8 to 22 fermions held together by a power-law potential in two dimensions

N identical fermions move in the two-dimensional continuum at zero total momentum, with H = Σpᵢ²/2m + Σv(rᵢⱼ) over all pairs and v(r) = r^(5/2). Units are ħ = m = 1. They have three spin states. Bound the bottom E of the spectrum when these hold 3 + 3 + 2, 4 + 3 + 1, 7 + 6 + 4 or 14 + 4 + 4 particles.

Bounds are rounded outwards (lower ones down, upper ones up), with each boson energy in the summary rounded up. Gaps come from the printed numbers.

Pairs. At zero total momentum H is the sum over pairs of ap² + v with a = 2/N (Hall–Post), so an even pair is above that operator's lowest even level, and an odd pair above its lowest odd one. Even pairs outnumber odd ones by at most Σ(column − row) over the Young diagram whose columns are the spin populations.
Stars. H is also half the sum, over each choice of a central particle, of the others moving independently around it in ap² + v with a = 1/(N − 1) (Lévy-Leblond). They must fill its levels by Pauli's rule. Let Fₙ be the sum of the lowest n states; labels such as 1p count the levels within a partial wave. A spin state with n particles then contributes [(N − n)Fₙ + nFₙ₋₁]/2.
Upper bounds come from determinants of oscillator orbitals, the lowest being exp(−r²/2s), filled in the order x, y, xx, xy, …. With Q quanta, their internal kinetic energy is (Q + (N − 1))/2s, and their potential energy is a sum of Talmi integrals Iₖ, the means of v in the densities r²ᵏ exp(−r²/2s). As v is convex in r², any tangent α + λr² lies below it, and that solvable problem bounds E from the same side (envelope theory).

N = 3 + 3 + 2. At a = 1/4 the even and odd levels are at least 0.971 and 2.048. The diagram gives 0, so at least 14 of the 28 pairs are odd, and E ≥ 14 × 0.971 + 14 × 2.048 ≥ 42.26. At a = 1/7 the lowest states are at or above 0.712 (1s) and 1.501 (1p ×2), so E ≥ 5 F₃ + 6 F₂ + F₁ = 5 × 3.714 + 6 × 2.213 + 1 × 0.712 ≥ 32.56. The determinant has Q = 5 and ⟨H⟩ = 6/s + 12I₀ + 12I₁ + 4I₂. At s = 0.22, I₀, I₁, … ≈ 0.40602, 0.91354, 1.4845, so ⟨H⟩ ≈ 27.273 + 21.773 and E ≤ 49.05. The tangent at r = 0.889 has α ≈ −0.18629 and λ ≈ 1.1786, so E ≥ 28α + 12√(16λ) ≥ 46.89.

N = 4 + 3 + 1. At a = 1/4 the even and odd levels are at least 0.971 and 2.048. The diagram gives −4, so at least 16 of the 28 pairs are odd, and E ≥ 12 × 0.971 + 16 × 2.048 ≥ 44.42. At a = 1/7 the lowest states are at or above 0.712 (1s), 1.501 (1p ×2) and 2.333 (1d ×2), so E ≥ 2 F₄ + 4.5 F₃ + 1.5 F₂ + 3.5 F₁ = 2 × 6.047 + 4.5 × 3.714 + 1.5 × 2.213 + 3.5 × 0.712 ≥ 34.61. The determinant has Q = 6 and ⟨H⟩ = 6.5/s + (83/8)I₀ + (117/8)I₁ − (3/8)I₂ + (27/8)I₃. At s = 0.218, I₀, I₁, … ≈ 0.4014, 0.9032, 1.468, 2.079, so ⟨H⟩ ≈ 29.82 + 23.84 and E ≤ 53.66. The tangent at r = 0.921 has α ≈ −0.20351 and λ ≈ 1.1996, so E ≥ 28α + 13√(16λ) ≥ 51.25.

N = 7 + 6 + 4. At a = 2/17 the even and odd levels are at least 0.639 and 1.347. The diagram gives −28, so at least 82 of the 136 pairs are odd, and E ≥ 54 × 0.639 + 82 × 1.347 ≥ 144.9. At a = 1/16 the lowest states are at or above 0.449 (1s), 0.948 (1p ×2), 1.474 (1d ×2), 1.503 (2s) and 2.019 (1f ×2), so E ≥ 5 F₇ + 9 F₆ + 3 F₅ + 6.5 F₄ + 2 F₃ = 5 × 8.815 + 9 × 6.796 + 3 × 5.293 + 6.5 × 3.819 + 2 × 2.345 ≥ 150.6. The determinant has Q = 23 and ⟨H⟩ = 19.5/s + (4699/128)I₀ + (8439/128)I₁ − (1049/64)I₂ + (3103/64)I₃ − (1353/128)I₄ + (1515/128)I₅. At s = 0.151, I₀, I₁, … ≈ 0.25365, 0.57072, 0.92742, 1.3138, 1.7244, 2.1555, so ⟨H⟩ ≈ 129.14 + 102.72 and E ≤ 231.9. The tangent at r = 0.878 has α ≈ −0.1806 and λ ≈ 1.171, so E ≥ 136α + 39√(34λ) ≥ 221.5.

N = 14 + 4 + 4. At a = 1/11 the even and odd levels are at least 0.553 and 1.167. The diagram gives −91, so at least 161 of the 231 pairs are odd, and E ≥ 70 × 0.553 + 161 × 1.167 ≥ 226.5. At a = 1/21 the lowest states are at or above 0.386 (1s), 0.815 (1p ×2), 1.267 (1d ×2), 1.293 (2s), 1.736 (1f ×2), 1.772 (2p ×2), 2.218 (1g ×2) and 2.260 (2d ×2), so E ≥ 4 F₁₄ + 7 F₁₃ + 18 F₄ + 4 F₃ = 4 × 21.815 + 7 × 19.555 + 18 × 3.283 + 4 × 2.016 ≥ 291.3. The determinant has Q = 44 and ⟨H⟩ ≈ 32.5/s + 2503 s^(5/4). At s = 0.131, ⟨H⟩ ≈ 248.1 + 197.3 and E ≤ 445.4. The tangent at r = 0.923 has α ≈ −0.2046 and λ ≈ 1.201, so E ≥ 231α + 65√(44λ) ≥ 425.2.

Summary. The first bound puts every pair in the even level. The gap is between the best lower bound and the upper one, relative to the trial state's kinetic energy.
N | no Pauli rule | parity | stars | envelope | upper bound | gap
3 + 3 + 2 | 27.18 | 42.26 | 32.56 | 46.89 | 49.05 | 7.9% (envelope)
4 + 3 + 1 | 27.18 | 44.42 | 34.61 | 51.25 | 53.66 | 8.1% (envelope)
7 + 6 + 4 | 86.9 | 144.9 | 150.6 | 221.5 | 231.9 | 8.1% (envelope)
14 + 4 + 4 | 127.7 | 226.5 | 291.3 | 425.2 | 445.4 | 8.1% (envelope)
Subtracting the energy of a Gaussian state of as many bosons proves that antisymmetry costs at least 46.89 − 27.24 = 19.65 for N = 3 + 3 + 2, 51.25 − 27.24 = 24.01 for N = 4 + 3 + 1, 221.5 − 87.1 = 134.4 for N = 17 and 425.2 − 128.1 = 297.1 for N = 22.